Weighted clusters for the spin-1/2 ring-exchange model on the pendant-spin pyrochlore lattice, J = (1, 1), K = 0.05

Spins 1/2 sit on the infinite pyrochlore lattice with one extra site hanging from every site. Its 3D cell has eight sites (A1 to A4, B1 to B4), and A2(0,−1,0) is A2 shifted by (0,−1,0) cells. Each cell's 16 bonds form two symmetry classes:
class 1, J₁ = 1: A1–A2, A1–A2(0,−1,0), A1–A3, A1–A3(−1,0,0), A1–A4, A1–A4(0,0,1), A2–A3, A2–A3(−1,1,0), A2–A4, A2–A4(0,1,1), A3–A4, A3–A4(1,0,1) (making a connected net)
class 2, J₂ = 1: A1–B3, A2–B2, A3–B4, A4–B1 (to the pendant sites, making dimers)
H = Σ J Sᵢ·Sⱼ + K Σ R counts each bond once, with K = 0.05 and ħ = 1. Each cell has a term R on the rings A1–A2(0,−1,0)–A3(−1,0,0)–A4(0,0,1), A1–A2(0,−1,0)–A4(0,0,1)–A3(−1,0,0), A1–A2–A3–A4, A1–A2–A4–A3, A1–A3(−1,0,0)–A2(0,−1,0)–A4(0,0,1) and A1–A3–A2–A4. It is the cyclic permutation of the four spins plus its inverse. Bound the ground-state energy per site, e.

Bounds are rounded outwards (lower ones down, upper ones up). Unless stated otherwise, gaps and percentages come from the printed numbers.

Let c₁, c₂ be the means of ⟨S·S⟩ over each class and r that of ⟨R⟩ over the rings. Then e = 1.5 c₁ + 0.5 c₂ + 0.0375 r. One bond has S·S = −3/4, 1/4 at total spin 0, 1, with levels −0.75, 0.25. R lies between −2 and 2. Term by term, e ≥ −2 × 0.75 − (3/4) × 0.1 = −1.5750.

Any state bounds e from above. These repeat a unit along the given cell vectors, perhaps with commuting or disjoint gates on top, so that interval arithmetic can evaluate them on the infinite lattice.
optimized unit | repeated by | e ≤
eight unentangled spins | (1,0,0) (0,1,0) (0,0,1) | −0.2583
one 16-site cluster | (1,0,0) (0,1,2) (0,1,0) | −0.4354
one 16-site cluster joined by two 4-site gates | (1,0,0) (1,−1,1) (0,1,1) | −0.4417

For Anderson's cluster bound, spread one cell's total couplings, 12 for c₁, 4 for c₂ and 0.3 for r, over the matching terms in a cluster, to make an operator W. Averaged over its symmetry copies, ⟨W⟩ = 8e in the ground state, so e ≥ λ/8 for its lowest eigenvalue λ. The weights can be tuned, and other terms added with weights that cancel over equivalent places, since neither changes that average. These are six of 42 clusters tried with tuned weights, each the best trade-off of bound and simplicity in its size range, except II, picked as a weaker contrast:
I, A1 with six of its seven neighbours: A1, A2(0,−1,0), A3(−1,0,0), A4(0,0,1), A3, A4, B3
II, a class-1 tetrahedron with four of its 16 neighbours: A1, A2, A3, A4, B1, B2, B3, B4
III, A1 with its seven neighbours and one further site: A1, A2(0,−1,0), A3(−1,0,0), A4(0,0,1), A2, A3, A4, B3, B2(0,−1,0)
IV, a class-1 tetrahedron with seven of its 16 neighbours: A1, A2, A3, A4, B2, A1(0,1,0), A3(−1,1,0), A4(0,1,1), B1, B3, B4
V, a class-1 bond with its ten neighbours and one further site: A1, A2, A3, A4, A3(−1,0,0), A4(0,0,1), A2(0,−1,0), A3(−1,1,0), A4(0,1,1), A1(0,1,0), B2, B3, B2(0,−1,0)
VI, a class-1 bond with its ten neighbours and four further sites: A1, A2, A3, A4, B2, B3, A1(0,1,0), A2(0,−1,0), B1, B4, A3(−1,0,0), A4(0,0,1), A3(−1,1,0), A4(0,1,1), B2(0,−1,0), B3(0,1,0)

The table has certified lower bounds on e, with the number of free weights in brackets. The gap is from a row's best bound to the best trial state's energy, relative to 0.4511, that state's depth below the infinite-temperature energy 0.009375.
cluster | sites | bonds by class | equal weights | tuned weights | added pair terms | added four-site terms | gap | seconds
I | 7 | 9+1 | −0.6524 | −0.5260 (5) | −0.5199 (8) | −0.5143 (39) | 16% | 0.2
II | 8 | 6+4 | −0.5453 | none free | none free | none free | 23% | <0.1
III | 9 | 12+2 | −0.5981 | −0.5049 (9) | −0.5029 (17) | −0.4948 (115) | 12% | 2
IV | 11 | 12+4 | −0.5588 | −0.5025 (5) | −0.4989 (9) | −0.4919 (55) | 11% | 6
V | 13 | 18+3 | −0.5960 | −0.4999 (15) | −0.4978 (38) | not run | 12% | 8
VI | 16 | 18+6 | −0.5646 | −0.4963 (9) | −0.4934 (27) | not run | 11% | 45
On IV, tuned weights close 48% of the gap from −0.5588, added pair terms 3.1% and added four-site terms 6.0%. The 7 sites of I beat the 8 of II by 0.031.

Number the sites of V from 1 to 13. Each row's terms share its weight evenly.
for | terms | equal weight | mean in a ground state of that W | tuned weight
c₁ | 1–2 | 2/3 | −0.097 | 1.801
c₁ | 1–3, 1–4 | 4/3 | 0.000 | 2.05
c₁ | 1–5, 1–6 | 4/3 | 0.000 | 1.776
c₁ | 1–7 | 2/3 | −0.098 | 0.981
c₁ | 2–3, 2–4 | 4/3 | 0.000 | 1.758
c₁ | 2–8, 2–9 | 4/3 | −0.073 | 1.417
c₁ | 2–10 | 2/3 | −0.073 | 0.708
c₁ | 3–4 | 2/3 | −0.750 | 0.333
c₁ | 5–6 | 2/3 | −0.750 | 0.215
c₁ | 5–7, 6–7 | 4/3 | 0.000 | 0.49
c₁ | 8–9 | 2/3 | −0.250 | 0.157
c₁ | 8–10, 9–10 | 4/3 | −0.250 | 0.314
c₂ | 1–12 | 4/3 | −0.727 | 2.174
c₂ | 2–11 | 4/3 | −0.686 | 1.731
c₂ | 7–13 | 4/3 | −0.738 | 0.095
r | 1–2–3–4, 1–2–4–3, 1–3–2–4 | 0.1 | −0.435 | 0.146
r | 1–5–7–6, 1–7–5–6, 1–7–6–5 | 0.1 | −0.435 | 0.084
r | 10–2–8–9, 10–2–9–8, 10–8–2–9 | 0.1 | −0.353 | 0.07
Equal weights let c₁ be −0.750 on 5–6 but 0.000 on the equivalent 5–7. Tuning gives these two terms the weights 0.22 and 0.25, and both means become −0.124 in a mixture of the tuned W's lowest states. For total Sᶻ = 1/2, 3/2, 5/2, 7/2, 9/2, W's lowest levels are −3.9988, −3.9985, −3.9985, −3.9894, −3.8723, and no other sector goes below the least of them. With these rounded weights, interval Cholesky factorization proves W ≥ −3.9989, so e ≥ −0.4999.

That optimum still tells apart operators that the lattice makes equivalent. Added terms equalize the sets (a), (b) and (c) in turn, each the best of up to four tried, using 17 of the 23 further free weights.
set | added terms | mean just before its turn | weight
(a) | S·S on 1–10 | 0.018 | −0.199
(a) | S·S on 2–7 | 0.010 | 0.072
(a) | S·S on 3–5, 4–6 | 0.073 | 0.227
(a) | S·S on 3–8, 4–9 | 0.077 | −0.1
(b) | S·S on 1–11 | 0.091 | −0.361
(b) | S·S on 1–13 | 0.086 | −0.834
(b) | S·S on 2–12 | 0.092 | 0.071
(b) | S·S on 3–11, 4–11 | 0.104 | −0.274
(b) | S·S on 3–12, 4–12 | 0.103 | 0.302
(b) | S·S on 5–12, 6–12 | 0.101 | 0.796
(b) | S·S on 5–13, 6–13 | 0.093 | −0.835
(b) | S·S on 7–12 | 0.102 | 0.388
(b) | S·S on 8–11, 9–11 | 0.102 | 0.497
(b) | S·S on 10–11 | 0.102 | 0.25
(c) | S·S on 1–8, 1–9 | 0.042 | −0.464
(c) | S·S on 2–5, 2–6 | 0.044 | 0.196
(c) | S·S on 3–6, 4–5 | 0.091 | 0.202
(c) | S·S on 3–7, 4–7 | 0.066 | 0.251
(c) | S·S on 3–9, 4–8 | 0.069 | −0.112
(c) | S·S on 3–10, 4–10 | 0.084 | −0.073
The 18 earlier weights are now 1.545, 2.909, 2.84, 1.088, 1.199, 0.965, 0.505, 0.306, 0.221, 0.155, 0.09, 0.177, 2.912, 0.984, 0.104, 0.159, 0.097, 0.044. With this rounding, W ≥ −3.9834, so e ≥ −0.4980, a gain of 0.0019. With unrounded weights, the three steps bring 17%, 51% and 32% of the gain. The table's −0.4978 comes from a separate certificate, with all 38 free weights tuned to seven decimals.

The best lower bound is the table's entry for IV with added four-site terms, whose certificate isn't printed. So −0.4919 ≤ e ≤ −0.4417, which is 0.1834 to 0.2336 below the unentangled state's −0.2583.
uncertified mean | optimum of cluster IV | best trial state | difference × coefficient in e
c₁ | −0.1186 | −0.0879 | 0.0461
c₂ | −0.6057 | −0.6058 | −0.0001
r | −0.2957 | −0.1847 | 0.0042
The last column adds up to 0.0502, which is cluster IV's gap.

Retuning cluster V, without added terms, at other values of K gives these bounds, beside its uncertified means:
K | e ≥ | c₁ | c₂ | r
−0.55 | −0.6468 | 0.22 | −0.49 | 1.75
−0.35 | −0.4671 | −0.01 | −0.68 | 0.40
−0.15 | −0.4643 | −0.11 | −0.63 | −0.16
0.25 | −0.5501 | −0.13 | −0.58 | −0.37
0.45 | −0.6099 | −0.12 | −0.56 | −0.42
0.85 | −0.7494 | −0.11 | −0.51 | −0.52
Used as a trial state at another K, the original ground state has energy e + (0.75 r)(K − 0.05), which can't be below that row's bound. Since e ≤ −0.4417, K = 0.85 gives r ≥ (−0.7494 + 0.4417)/0.6 ≥ −0.513 and K = −0.35 gives r ≤ (−0.4671 + 0.4417)/(−0.3) ≤ 0.085.